Anderson's cluster bound for the quantum Blume–Capel model on the infinite chain

Each site is bonded to its two nearest neighbours. For spins 1, H = Σ J SᵢᶻSⱼᶻ + Σ D (Sᵢᶻ)² − Σ h Sᵢˣ. Enclose the ground-state energy per site, e₀, for
  (a) J = −1; D = 2; h = 1
  (b) J = −1; D = −1; h = 2

Bounds are rounded outwards (lower ones down, upper ones up). Percentages come from the rounded numbers as printed.

(a) The lattice contains an open chain of three sites, with bonds 1–2, 2–3. Let K be the same model on this cluster, with J = −3; D = 8 on site 2 and 2 elsewhere; h = 4 on site 2 and 1 elsewhere. Its couplings total ΣJ = −6, ΣD = 12, Σh = 6, which is what H has for 6 sites, counting half of each bond at a site. The lattice's symmetries reach every site and every bond, so all copies of K add up to a multiple of H. Hence e₀ is at least K's lowest level divided by that number of sites.

To avoid roots, write each coefficient as ψ times √2 for every site with Sᶻ = 0. No off-diagonal element is positive, so by Perron–Frobenius some ground state is nonnegative and has every symmetry. Up to the site permutation (1 3), and flipping all spins, the amplitudes (with their weights) are ψ₁ on ↑↑↑ (2), ψ₂ on ↑↑0 (8), ψ₃ on ↑↑↓ (4), ψ₄ on ↑0↑ (4), ψ₅ on ↑00 (16), ψ₆ on ↑0↓ (4), ψ₇ on ↑↓↑ (2), ψ₈ on ↑↓0 (8), ψ₉ on 0↑0 (8), ψ₁₀ on 000 (8). The weight w counts the configurations that share an amplitude, times 2 for each site with Sᶻ = 0. K is symmetric for the squared norm Σ wψ², and ⟨K⟩ = Σ wψ(Kψ)/Σ wψ². On the amplitudes, K acts as
  (Kψ)₁ = 6ψ₁ − 2ψ₂ − 4ψ₄
  (Kψ)₂ = −(1/2)ψ₁ + 7ψ₂ − (1/2)ψ₃ − 4ψ₅ − ψ₉
  (Kψ)₃ = −ψ₂ + 12ψ₃ − 4ψ₆ − ψ₈
  (Kψ)₄ = −2ψ₁ + 4ψ₄ − 2ψ₅ − 2ψ₇
  (Kψ)₅ = −2ψ₂ − (1/2)ψ₄ + 2ψ₅ − (1/2)ψ₆ − 2ψ₈ − ψ₁₀
  (Kψ)₆ = −4ψ₃ − 2ψ₅ + 4ψ₆
  (Kψ)₇ = −4ψ₄ + 18ψ₇ − 2ψ₈
  (Kψ)₈ = −(1/2)ψ₃ − 4ψ₅ − (1/2)ψ₇ + 13ψ₈ − ψ₉
  (Kψ)₉ = −ψ₂ − ψ₈ + 8ψ₉ − 4ψ₁₀
  (Kψ)₁₀ = −2ψ₅ − 4ψ₉
For any positive ψ, the lowest level is a weighted average of the entry-by-entry ratios Kψ/ψ, as the overlap of ψ with that nonnegative ground state shows. So the least ratio is a lower bound (Barta). ψ = (15, 23, 8, 20, 42, 18, 6, 14, 40, 96) gives Kψ = (−36, −117/2, −13, −46, −105, −44, 0, −33, −101, −244), so e₀ ≥ (−117/46)/6 = −39/92 ≥ −0.4240.

For an upper bound, give every site the unnormalized amplitudes (1, 2√2, 1) on ↑, 0, ↓, with ⟨Sᶻ⟩ = 0, ⟨(Sᶻ)²⟩ = 1/5 and ⟨Sˣ⟩ = 4/5. With 1 bond per site, e₀ ≤ 2·(1/5) − 4/5 = −2/5 = −0.4.

Hence −0.4240 ≤ e₀ ≤ −0.4, a gap of 1.4% of the trial energy's depth below the spectrum's mean (at 4/3).

(b) The lattice contains an open chain of three sites, with bonds 1–2, 2–3. Let K be the same model on this cluster, with J = −3; D = −4 on site 2 and −1 elsewhere; h = 8 on site 2 and 2 elsewhere. Its couplings total ΣJ = −6, ΣD = −6, Σh = 12, which is what H has for 6 sites.

Now
  (Kψ)₁ = −12ψ₁ − 4ψ₂ − 8ψ₄
  (Kψ)₂ = −ψ₁ − 8ψ₂ − ψ₃ − 8ψ₅ − 2ψ₉
  (Kψ)₃ = −2ψ₂ − 6ψ₃ − 8ψ₆ − 2ψ₈
  (Kψ)₄ = −4ψ₁ − 2ψ₄ − 4ψ₅ − 4ψ₇
  (Kψ)₅ = −4ψ₂ − ψ₄ − ψ₅ − ψ₆ − 4ψ₈ − 2ψ₁₀
  (Kψ)₆ = −8ψ₃ − 4ψ₅ − 2ψ₆
  (Kψ)₇ = −8ψ₄ − 4ψ₈
  (Kψ)₈ = −ψ₃ − 8ψ₅ − ψ₇ − 2ψ₈ − 2ψ₉
  (Kψ)₉ = −2ψ₂ − 2ψ₈ − 4ψ₉ − 8ψ₁₀
  (Kψ)₁₀ = −4ψ₅ − 8ψ₉
ψ = (99, 36, 25, 39, 19, 19, 23, 17, 17, 13) gives Kψ = (−1644, −598, −408, −642, −315, −314, −380, −268, −278, −212), so e₀ ≥ (−299/18)/6 = −299/108 ≥ −2.7686.

For an upper bound, give every site the unnormalized amplitudes (5, 2√2, 1) on ↑, 0, ↓, with ⟨Sᶻ⟩ = 12/17, ⟨(Sᶻ)²⟩ = 13/17 and ⟨Sˣ⟩ = 12/17. With 1 bond per site, e₀ ≤ −(12/17)·(12/17) − 13/17 − 2·(12/17) = −773/289 ≤ −2.6747.

Hence −2.7686 ≤ e₀ ≤ −2.6747, a gap of 4.7% of the trial energy's depth below the spectrum's mean (at −2/3).